Two-electron density-matrix bounds for the nitrite ion (NO₂⁻), (18e, 12o)

The model geometry is C2v, with these bond lengths in Å: each N–O 1.25. Angle: O1–N–O2 117°. H is the Coulomb Hamiltonian of 18 electrons in the 12 natural orbitals of a ¹A₁ CASSCF/cc-pVDZ solution, with 3 inner orbitals (2 a₁, 1 b₂) kept full. This finite model is defined by its integrals in double precision, and its lower bounds say nothing about the continuum.

Orbitals (C2v labels; main atomic weights):
1 (a₁): mainly s; O 2s 85%, N 2s 12%
2 (b₂): mainly s; O 2s 86%
3 (a₁): in-plane π(N–O); O 2p 60%, N 2p 22%
4 (b₂): nonbonding; O 2p 94%
5 (a₁): σ(N–O); O 2p 47%, N 2s 44%
6 (a₁): σ(N–O); O 2p 50%, N 2p 46%
7 (b₁): π(N–O); O 2p 53%, N 2p 47%
8 (b₂): σ(N–O); O 2p 65%, N 2p 33%
9 (a₂): nonbonding π; O 2p 99%
10 (b₁): π*(N–O); N 2p 52%, O 2p 46%
11 (a₁): σ*(N–O); O 2p 37%, N 2p 26%, N 2s 24%
12 (b₂): σ*(N–O); N 2p 53%, O 2p 32%

The determinant Φ with occupations |222222222000⟩ lies at −204.0707 hartree. E is H's lowest singlet eigenvalue, in millihartree (mEh) from there, and −E will be called the correlation energy. How closely does each positivity condition bound E, and what does it forbid?

Energy bounds are rounded outwards (lower ones down, upper ones up). The gaps and percentages that follow come from the printed numbers, and are rounded down where marked ≥.

⟨H⟩ is linear in the one- and two-electron density matrices (the moments), so its minimum under conditions that every state obeys is a lower bound, here certified in interval arithmetic. The minimizing moments are called the optimum. With annihilators a, occupations n = a†a and their total N, ⟨B†B⟩ ≥ 0 for any linear combination B of monomials aa (D), a†a† (Q) or a†a (G). For aaa (T1) or a†aa (T2), the three-electron terms cancel in ⟨B†B + BB†⟩ ≥ 0. The moments are spin-invariant, and obey the sum rules ⟨X(N − 18)⟩ = ⟨XS_z⟩ = 0 for X = 1 or a†a. So the 18 electrons form 45 singlet and 108 triplet pairs, and the 6 holes 6 and 9. The 1,515 distinct moments fill blocks of these sizes.
operators | A₁ | A₂ | B₁ | B₂
D, Q, spin 0 | 29 | 13 | 14 | 22
D, Q, spin 1 | 17 | 13 | 14 | 22
G, spin 0 | 46 | 26 | 28 | 44
G, spin 1 | 46 | 26 | 28 | 44
T1, spin 1/2 | 161 | 125 | 126 | 160
T1, spin 3/2 | 53 | 57 | 52 | 58
T2, spin 1/2 | 488 | 376 | 380 | 484
T2, spin 3/2 | 214 | 182 | 178 | 218

H couples Φ by V = 152 mEh to a function with occupations |222222220200⟩ that lies Δ = 767 above it, so those two alone reach about Δ/2 − √(V² + Δ²/4) = −29. Full CI (4,067 ¹A₁ functions) gives a state Ψ with the leading weights |222222222000⟩ 0.918, |222222220200⟩ 0.019, |222222211110⟩ 0.0096, |222221221101⟩ 0.0063, |222222022200⟩ 0.0061, |222222112101⟩ 0.0061 and occupations 1.999, 1.999, 1.997, 1.995, 1.991, 1.972, 1.971, 1.967, 1.938, 0.095, 0.040, 0.035. Ψ proves E ≤ −158.308 and is numerically exact, so a lower bound's gap to that is its own slack. Among cheaper upper bounds, CISD (117 functions) gives −144.2, CISDT (618 functions) gives −152.6 and CISDTQ (1,954 functions) gives −157.94.

In the ladder, Pauli caps each spin orbital at one electron. An eigenvalue is the least value of a condition's mean square over B with coefficients of norm 1, and the last column has those below −10⁻⁵ of the next two conditions, at each optimum.
conditions | E ≥ | gap | gap over −E | seconds | eigenvalues
D | −41395 | 41236.692 | 26048% | 4.0 | Q −7.8, G −71
D+Pauli | −28968 | 28809.692 | 18199% | 1.9 | Q −1.0, G −15
DQ | −795 | 636.692 | 402% | 1.6 | G −0.93, T1 −0.22
DG | −238.8 | 80.492 | 51% | 2.4 | Q −0.14, T1 −0.12
DQG | −174.11 | 15.802 | 10% | 3.2 | T1 −0.0035, T2 −0.0069
DQG+T1 | −172.07 | 13.762 | 8.7% | 6.0 | T2 −0.0045
DQG+T2 | −159.380 | 1.072 | 0.68% | 63 | –
DQG+T1+T2 | −159.380 | 1.072 | 0.68% | 75 | –

D alone lets orbital 1 [mainly s] hold 6.27 electrons, and Pauli closes 30% of the D gap.

The D+Pauli optimum violates Q, for example on orbitals 1 [mainly s] and 9 [nonbonding π]. For B = a†₁↑a†₉↑, B†B = (1−n₁↑)(1−n₉↑) = 1 − n₁↑ − n₉↑ + n₁↑n₉↑ has the rounded mean 0.000 in Ψ, but −0.981 in that optimum. In all, Q closes 98% of the D+Pauli gap. Imposing this inequality alone gives E ≥ −28862, or 0.4% of the gain from Q. All of Q on these 2 orbitals gives E ≥ −28845, or 0.4% of that gain.

The DQ optimum violates G, for example on orbitals 11, 12 [σ*(N–O)]. For B = a†₁₁↑a₁₂↑, B†B = (1−n₁₁↑)n₁₂↑ = n₁₂↑ − n₁₁↑n₁₂↑ has the mean 0.016 in Ψ, but −0.096 in that optimum. In all, G closes 98% of the DQ gap. Imposing this inequality alone gives E ≥ −788, or 1.1% of the gain from G. All of G on these 2 orbitals gives E ≥ −783, or 1.9% of that gain.

The DG optimum violates Q, for example on orbitals 9 [nonbonding π] and 10 [π*(N–O)]. Take B₁ = a†₁₀↑a†₁₀↓ and B₂ = a†₉↑a†₉↓.
rounded mean of | Ψ | DG
B₁†B₁ = (1−n₁₀↑)(1−n₁₀↓) = 1 − n₁₀↑ − n₁₀↓ + n₁₀↑n₁₀↓ | 0.936 | 0.849
B₂†B₂ = (1−n₉↑)(1−n₉↓) = 1 − n₉↑ − n₉↓ + n₉↑n₉↓ | 0.020 | 0.003
B₁†B₂ = a₁₀↓a₁₀↑a†₉↑a†₉↓ = a†₉↑a†₉↓a₁₀↓a₁₀↑ | −0.134 | −0.182
In the last column the cross term's size exceeds the Cauchy–Schwarz limit √(0.849×0.003) = 0.050. For B = B₁ + 3B₂, ⟨B†B⟩ = 0.849 + 9×0.003 − 6×0.182 = −0.216, against 0.312 in Ψ. In all, Q closes 80% of the DG gap. Imposing this 2×2 block alone gives E ≥ −237.6, or 1.9% of the gain from Q. All of Q on these 2 orbitals gives E ≥ −237.2, or 2.5% of that gain.

The DQG optimum violates T1, for example on orbitals 5, 6, 8 [σ(N–O)] and 11 [σ*(N–O)]. Take B₁ = a₁₁↑a₈↑a₅↑ and B₂ = a₁₁↑a₈↑a₆↑ (braces are anticommutators).
rounded mean of | Ψ | DQG
{B₁†, B₁} = n₅↑n₈↑n₁₁↑ + (1−n₅↑)(1−n₈↑)(1−n₁₁↑) = 1 − n₅↑ − n₈↑ − n₁₁↑ + n₅↑n₈↑ + n₅↑n₁₁↑ + n₈↑n₁₁↑ | 0.0098 | 0.0086
{B₂†, B₂} = n₆↑n₈↑n₁₁↑ + (1−n₆↑)(1−n₈↑)(1−n₁₁↑) | 0.0033 | −0.0001
{B₁†, B₂} = [n₈↑n₁₁↑ − (1−n₈↑)(1−n₁₁↑)]a†₅↑a₆↑ = −(1 − n₈↑ − n₁₁↑)a†₅↑a₆↑ | 0.0025 | 0.0037
The last column's −0.0001 for B₂ is already impossible, and the cross term makes it worse. For B = B₁ − 2B₂, ⟨B†B + BB†⟩ = 0.0086 − 4×0.0001 − 4×0.0037 = −0.0066, against 0.0130 in Ψ. In all, T1 closes 13% of the DQG gap. Imposing this 2×2 block alone gives E ≥ −174.00, or 5.4% of the gain from T1. All of T1 on these 4 orbitals gives E ≥ −174.00, or 5.4% of that gain.

The DQG optimum violates T2, for example on orbitals 7 [π(N–O)], 8 [σ(N–O)], 9 [nonbonding π], 10 [π*(N–O)] and 11 [σ*(N–O)]. Take B₁ = a†₁₁↓a₉↑a₇↑ and B₂ = a†₈↓a₁₀↑a₇↑.
rounded mean of | Ψ | DQG
{B₁†, B₁} = n₇↑n₉↑(1−n₁₁↓) + (1−n₇↑)(1−n₉↑)n₁₁↓ = n₁₁↓ + n₇↑n₉↑ − n₇↑n₁₁↓ − n₉↑n₁₁↓ | 0.9413 | 0.9361
{B₂†, B₂} = n₇↑(1−n₈↓)n₁₀↑ + (1−n₇↑)n₈↓(1−n₁₀↑) | 0.0042 | 0.0031
{B₁†, B₂} = [n₇↑ + (1−n₇↑)]a†₈↓a†₉↑a₁₁↓a₁₀↑ = a†₈↓a†₉↑a₁₁↓a₁₀↑ | 0.0520 | 0.0593
In the last column the cross term's size exceeds the Cauchy–Schwarz limit √(0.9361×0.0031) = 0.0539. For B = B₁ − 13B₂, ⟨B†B + BB†⟩ = 0.9361 + 169×0.0031 − 26×0.0593 = −0.0818, against 0.2991 in Ψ. In all, T2 closes 93% of the DQG gap. Imposing this 2×2 block alone gains next to nothing. All of T2 on these 5 orbitals gives E ≥ −174.06, or 0.3% of the gain from T2.

The DQG+T1 optimum violates T2, for example on orbitals 4 [nonbonding], 6, 8 [σ(N–O)] and 11, 12 [σ*(N–O)]. Take B₁ = a†₈↓a₈↑a₄↑, B₂ = a†₁₁↓a₁₂↑a₆↑ and B₃ = a†₁₁↓a₁₁↑a₈↑, with {B₁†, B₂} = 0.
rounded mean of | Ψ | DQG+T1
{B₁†, B₁} = n₄↑n₈↑(1−n₈↓) + (1−n₄↑)(1−n₈↑)n₈↓ = n₈↓ + n₄↑n₈↑ − n₄↑n₈↓ − n₈↑n₈↓ | 0.01194 | 0.01166
{B₂†, B₂} = n₆↑(1−n₁₁↓)n₁₂↑ + (1−n₆↑)n₁₁↓(1−n₁₂↑) | 0.01213 | 0.01125
{B₃†, B₃} = n₈↑n₁₁↑(1−n₁₁↓) + (1−n₈↑)(1−n₁₁↑)n₁₁↓ | 0.00808 | 0.00485
{B₁†, B₃} = −[n₈↑ + (1−n₈↑)]a†₄↑a†₁₁↓a₁₁↑a₈↓ = −a†₄↑a†₁₁↓a₁₁↑a₈↓ | −0.00231 | −0.00260
{B₂†, B₃} = [(1−n₁₁↓) + n₁₁↓]a†₆↑a†₁₂↑a₁₁↑a₈↑ = a†₆↑a†₁₂↑a₁₁↑a₈↑ | −0.00682 | −0.00732
For B = B₁ + 2B₂ + 3B₃, the last column gives ⟨B†B + BB†⟩ = 0.01166 + 4×0.01125 + 9×0.00485 − 6×0.00260 − 12×0.00732 = −0.00313, against 0.03748 in Ψ. In all, T2 closes 92% of the DQG+T1 gap. Imposing this 3×3 block alone gives E ≥ −172.05, or 0.2% of the gain from T2. All of T2 on these 5 orbitals gives E ≥ −171.43, or 5.0% of that gain.

The optima's moments, here and above, are uncertified. In this selection, n with no arrow counts both spins, and S is an orbital's spin.
rounded mean of | Ψ | DQG+T1+T2 | DQG+T1 | DQG | DQ
n₁, n₂ | 1.999 | 1.999 | 1.998 | 1.998 | 1.996
n₃ | 1.997 | 1.997 | 1.995 | 1.996 | 1.941
n₄ | 1.995 | 1.994 | 1.990 | 1.991 | 1.753
n₅ | 1.991 | 1.991 | 1.987 | 1.986 | 1.816
n₆ | 1.972 | 1.971 | 1.967 | 1.966 | 1.830
n₇ | 1.971 | 1.970 | 1.966 | 1.965 | 1.869
n₈ | 1.967 | 1.966 | 1.964 | 1.963 | 1.808
n₉ | 1.938 | 1.937 | 1.931 | 1.930 | 1.787
n₁₀ | 0.095 | 0.097 | 0.119 | 0.123 | 0.654
n₁₁ | 0.040 | 0.041 | 0.044 | 0.043 | 0.283
n₁₂ | 0.035 | 0.036 | 0.040 | 0.040 | 0.267
a†₁₀↑a†₁₀↓a₉↓a₉↑ | −0.134 | −0.134 | −0.144 | −0.143 | −0.255
a†₁₀↑a†₁₀↓a₇↓a₇↑ | −0.077 | −0.078 | −0.090 | −0.088 | −0.134
a†₁₁↑a†₁₁↓a₆↓a₆↑ | −0.050 | −0.051 | −0.060 | −0.065 | −0.162
S₉·S₁₀ | −0.014 | −0.014 | −0.013 | −0.012 | 0.000
S₇·S₁₀ | −0.009 | −0.009 | −0.007 | −0.007 | −0.024

So −159.380 ≤ E ≤ −158.308. CISD provably holds at least 144.2/174.11 ≥ 82.8% of the correlation energy by DQG, and 144.2/159.380 ≥ 90.4% by DQG+T1+T2.